Free energy of a mixed-spin Heisenberg cluster of seven sites

Quantum spins a, c, f of size 1 and b, d, e, g of size 1/2 have H = ΣJ S·S′ = a·d + a·g + b·c + b·f + c·d + c·e + e·f + 2 a·f. With ħ and Boltzmann's constant 1, bound F = −T ln Z at T = 1.

Bounds are rounded outwards (lower ones down, upper ones up), and the gaps between them come from the printed numbers.

There are 3³ × 2⁴ = 432 states. With X = S(S + 1) = 2 and 3/4, the means mₙ of Hⁿ over them are m₁ = 0, m₂ = ΣJ²XX′/3 = (7×(3/4)×2 + 4×2²)/3 = 53/6 and, with no triangles, m₃ = −ΣJ³XX′/6 = −(7×(3/4)×2 + 8×2²)/6 = −85/12. Exact integer traces give the next ones as 1415/8, −17755/48, 491683/96, −10075051/576.

Adding angular momenta, d·(a + c) ≥ −3/2, 2 a·f ≥ −4, a·g ≥ −1, b·(c + f) ≥ −3/2 and e·(c + f) ≥ −3/2, so H ≥ −19/2. Parallel spins give the ceiling 11/2.

Z/432 is the mean over the spectrum of φ(x) = exp(−x), whose derivatives alternate in sign. A Gauss, Radau or Lobatto rule replaces the spectrum by a few weighted nodes with the same first K moments. It fixes none, one or both of those two ends as nodes, and the others are the roots of an orthogonal polynomial. By Hermite's remainder it overestimates Z if it has a node at −19/2, and otherwise underestimates it.
K = 2: Radau gives (106/1189) φ(−19/2) + 0.9108 φ(53/57) ≈ 1191 + 0.4, so F ≥ −13.152.
   Radau gives (363/469) φ(−53/33) + (106/469) φ(11/2) ≈ 3.857 + 0.001, so F ≤ −7.418.
K = 3: Lobatto gives 0.03959 φ(−19/2) + 0.7977 φ(−339/521) + 0.1627 φ(11/2) ≈ 528.9 + 1.5 + 0.0007, so F ≥ −12.343.
   Gauss, from the roots of 318x² + 255x − 2809, gives 0.43315 φ(−3.4000) + 0.56685 φ(2.5981) ≈ 12.98 + 0.04, so F ≤ −8.634.
K = 4: Radau, from the roots of 46936x² − 26089x − 355347, gives 0.01435 φ(−19/2) + 0.5177 φ(−2.488) + 0.4679 φ(3.043) ≈ 191.7 + 6.2 + 0.02, so F ≥ −11.357.
   Radau, from the roots of 8213x² + 25033x − 42921, gives 0.28984 φ(−4.2714) + 0.6238 φ(1.223) + 0.08633 φ(11/2) ≈ 20.76 + 0.18 + 0.0004, so F ≤ −9.110.
K = 5: Lobatto, from the roots of x² + 1.7108x − 6.0960, gives 0.0068984 φ(−19/2) + 0.36986 φ(−3.4684) + 0.55564 φ(1.7576) + 0.067600 φ(11/2) ≈ 92.2 + 11.9 + 0.1 + 0.0003, so F ≥ −10.715.
   Gauss, from the roots of x³ + 1.776x² − 18.60x − 8.607, gives 0.1735 φ(−5.095) + 0.5289 φ(−0.4484) + 0.2976 φ(3.767) ≈ 28.316 + 0.828 + 0.007, so F ≤ −9.440.
K = 6: Radau, from the roots of x³ − 0.07436x² − 17.57x + 5.404, gives 0.003377 φ(−19/2) + 0.2498 φ(−4.302) + 0.5137 φ(0.3088) + 0.2331 φ(4.067) ≈ 45.12 + 18.45 + 0.38 + 0.004, so F ≥ −10.227.
   Radau, from the roots of x³ + 4.9135x² − 9.0370x − 25.002, gives 0.1045 φ(−5.729) + 0.4257 φ(−1.721) + 0.4227 φ(2.536) + 0.04710 φ(11/2) ≈ 32.15 + 2.38 + 0.03 + 0.0002, so F ≤ −9.611.

Twenty traces took 0.1 s. Gaps are relative to −T ln 432 − F, which is 3.66 at the last row's midpoint, and some odd K are skipped.
K | F ≥ | F ≤ | gap
6 | −10.227 | −9.611 | 17%
7 | −9.917 | −9.679 | 6.5%
8 | −9.801 | −9.713 | 2.4%
9 | −9.749 | −9.724 | 0.68%
10 | −9.7360 | −9.7284 | 0.21%
12 | −9.73022 | −9.72975 | 0.013%
14 | −9.729865 | −9.729844 | 0.00057%
16 | −9.72984939 | −9.72984857 | 2.2×10⁻⁵%
For the lower bound at K = 6, the bond-by-bond floor −11 gives −10.621, and the floor −7.64 from a certified diagonalization gives −9.894.

The susceptibility has χT = tr M²e^(−H/T)/Z, with M = ΣSᶻ. The same rules bound that trace, on the spectrum weighted by M², and it is divided by the opposite bound on Z. The mean of M² over all states is ΣX/3 = 3, that of M²H is (2/9)ΣJXX′ = 37/9, and higher powers of H give 527/18, 2573/36, 10045/18, 329323/216. With K = 12:
T | F ≥ | F ≤ | χT ≥ | χT ≤
4 | −25.410 | −25.409 | 2.095 | 2.096
2 | −14.316 | −14.315 | 1.496 | 1.497
1 | −9.731 | −9.729 | 0.896 | 0.898
1/2 | −8.24 | −8.15 | 0.40 | 0.62
1/4 | −8.55 | −7.63 | 0.004 | no useful bound